Relaxation rate of a facilitated spin chain

In equilibrium the sites of an infinite chain independently hold 0 or 1, with probabilities 1/3 and 2/3. Site i is redrawn at rate 1 if at least one of the sets {i − 1, i + 1}, {i + 1, i + 3} and {i − 1, i + 2, i + 3} holds only 1's, and is frozen otherwise. Bound the generator's gap Δ.

All bounds are rounded outwards (lower ones down, upper ones up). The percentage width comes from the printed bounds, as does the percentage after “at least”, which is rounded down.

Minus the generator is H = Σhᵢ, where hᵢ = g(1 − average over site i), and the rate g depends on the context, which is written with a dot for that site. A site with 111 on its right is always mobile, so that string can spread to free any site, and only constants are invariant.

On 2 free sites (in parentheses) between fixed ones, the nonzero blocks of H are
0(00,01)101 (and 6 more with this spectrum): [[2,−2], [−1,1]]/3, eigenvalues 0, 1
0(00,01,10,11)111 (and 2 more with this spectrum): [[2,−2,0,0], [−1,3,0,−2], [0,0,2,−2], [0,−1,−1,2]]/3, characteristic polynomial x(x − 1)(3x² − 6x + 2), eigenvalues 0, (3 − √3)/3, 1, (3 + √3)/3
0(01,10,11)011 (and 3 more with this spectrum): [[2,0,−2], [0,2,−2], [−1,−1,2]]/3, eigenvalues 0, 2/3, 4/3
1(00,01,10,11)111: [[4,−2,−2,0], [−1,3,0,−2], [−1,0,3,−2], [0,−1,−1,2]]/3, eigenvalues 0, 1 (×2), 2

On 3 free sites, the slowest blocks of H are
0(000,001,010,011,100,101,110,111)111: [[2,−2,0,0,0,0,0,0], [−1,3,0,−2,0,0,0,0], [0,0,4,−2,0,0,−2,0], [0,−1,−1,4,0,0,0,−2], [0,0,0,0,4,−2,−2,0], [0,0,0,0,−1,3,0,−2], [0,0,−1,0,−1,0,4,−2], [0,0,0,−1,0,−1,−1,3]]/3, characteristic polynomial x(x − 1)(81x⁶ − 648x⁵ + 2043x⁴ − 3216x³ + 2622x² − 1020x + 140), eigenvalues 0, 0.286, 0.742, 1, 1.23, …
1(000,001,010,011,100,101,110,111)101: [[2,−2,0,0,0,0,0,0], [−1,3,0,0,0,−2,0,0], [0,0,4,−2,0,0,−2,0], [0,0,−1,3,0,0,0,−2], [0,0,0,0,2,−2,0,0], [0,−1,0,0,−1,4,0,−2], [0,0,−1,0,0,0,3,−2], [0,0,0,−1,0,−1,−1,3]]/3, characteristic polynomial x(x − 1)²(9x² − 21x + 8)(9x³ − 33x² + 32x − 6), eigenvalues 0, 0.245, (7 − √17)/6, 1 (×2), 1.25, …

Upper bounds. A test function Σₓe^(ikx)uₓ gives Δ ≤ f/S, its Dirichlet form over its variance, per site. Below, [w] is 1 where the string w occurs and 0 elsewhere. For u = [000000] at k = 0, f sums probability × rate × |change|² over one direction of each move that contributes: 00000(1→0)101 8/19683 × 1/3 × 1; 00000(1→0)111 16/19683 × 1/3 × 1. S is the Fourier sum of the covariances at all distances, and both come from unrounded values. The best few distinct bounds from each length of string, with k the best multiple of π/2 or π/3 for each u:
u | mean | covariance at distance 0, 1, … | k | S | f | Δ ≤
[0] | 1/3 | 2/9 | 0 | 2/9 | 112/729 | 56/81
[00] | 1/9 | 8/81, 2/81 | 0 | 4/27 | 40/729 | 10/27
[10] | 2/9 | 14/81, −4/81 | π | 22/81 | 136/729 | 68/99
[000] | 1/27 | 26/729, 8/729, 2/729 | 0 | 46/729 | 8/729 | 4/23
[100] | 2/27 | 50/729, −4/729, −4/729 | π/2 | 58/729 | 32/729 | 16/29
[0000] | 1/81 | 80/6561, 26/6561, 8/6561, 2/6561 | 0 | 152/6561 | 8/2187 | 3/19
[00000] | 1/243 | 242/59049, 80/59049, 26/59049, 8/59049, … | 0 | 158/19683 | 8/6561 | 12/79
[000000] | 1/729 | 0.00137, 0.000455, 80/531441, 26/531441, … | 0 | 1444/531441 | 8/19683 | 54/361
Optimizing u on 2, 3, 7, 9 sites (2, 4, 64, 256 parameters, 0.3 s) gives Δ ≤ 10/27, 0.166, 0.0825, 0.0712 at k = 0.

Lower bounds. Let εₘ be the least nonzero level of m consecutive terms with the worst fixed boundary. Terms more than 3 apart commute, so their products are ≥ 0, and ‖h‖ ≤ 1. Squaring the block and adding its translates, as Knabe did, then gives Δ ≥ (mεₘ − 3²)/(m − 3), which no length below makes positive. More flexibly, a semidefinite program makes Σᵢⱼhᵢhⱼ/(m − |i − j|) − γΣhᵢ/m + Y⊗1 − 1⊗Y ≥ 0 on the block, where Y acts on the excited states of m − 1 terms, within each class of strings that they connect. Over all translates Y cancels and only distant products are missing, so H² ≥ γH and Δ ≥ γ.
m | largest matrix | εₘ ≥ | that boundary | unknowns in Y | γ | seconds
4 | 16 | 0.1955 | 0…111 | 207 | fails (≈ −0.25) | 0.09
5 | 32 | 0.1414 | 0…101 | 932 | fails (≈ −0.032) | 0.4
6 | 64 | 0.1118 | 0…101 | 3903 | 0.0232 | 18
7 | 128 | 0.0958 | 0…101 | – | not run | 0.1
8 | 256 | 0.0859 | 0…101 | – | not run | 0.4

What mattered at m = 6. Each version of that inequality is limited by a worst block state (uncertified), whose products at distance 0, 1, … add up to about the best γ, in units of its energy. With Y = 0 it has 16, 30, 20, 11, 14, 9% of its energy on successive terms, whereas Y forces equal shares.
version | % of its energy in the leading contexts | products by distance | γ
Y = 0 | 0·111: 64, 1·111: 17, 0·101: 12, 1·011: 5, the rest: 2 | 1.000, −0.557, 0.088, −0.916, 0.043, 0.002 | none
no products beyond distance 3 | 0·111: 47, 1·011: 23, 0·101: 12, 1·111: 8, the rest: 10 | 1.000, −0.349, −0.166, −0.610 | none
full | 0·111: 63, 1·011: 11, 0·101: 11, 1·111: 7, the rest: 8 | 1.0000, −0.5196, −0.0230, −0.4903, 0.0424, 0.0137 | 0.0232

So 0.0232 ≤ Δ ≤ 0.0712, a width of 67% of the upper bound. The level ε₈ exceeds Δ by at least 20%.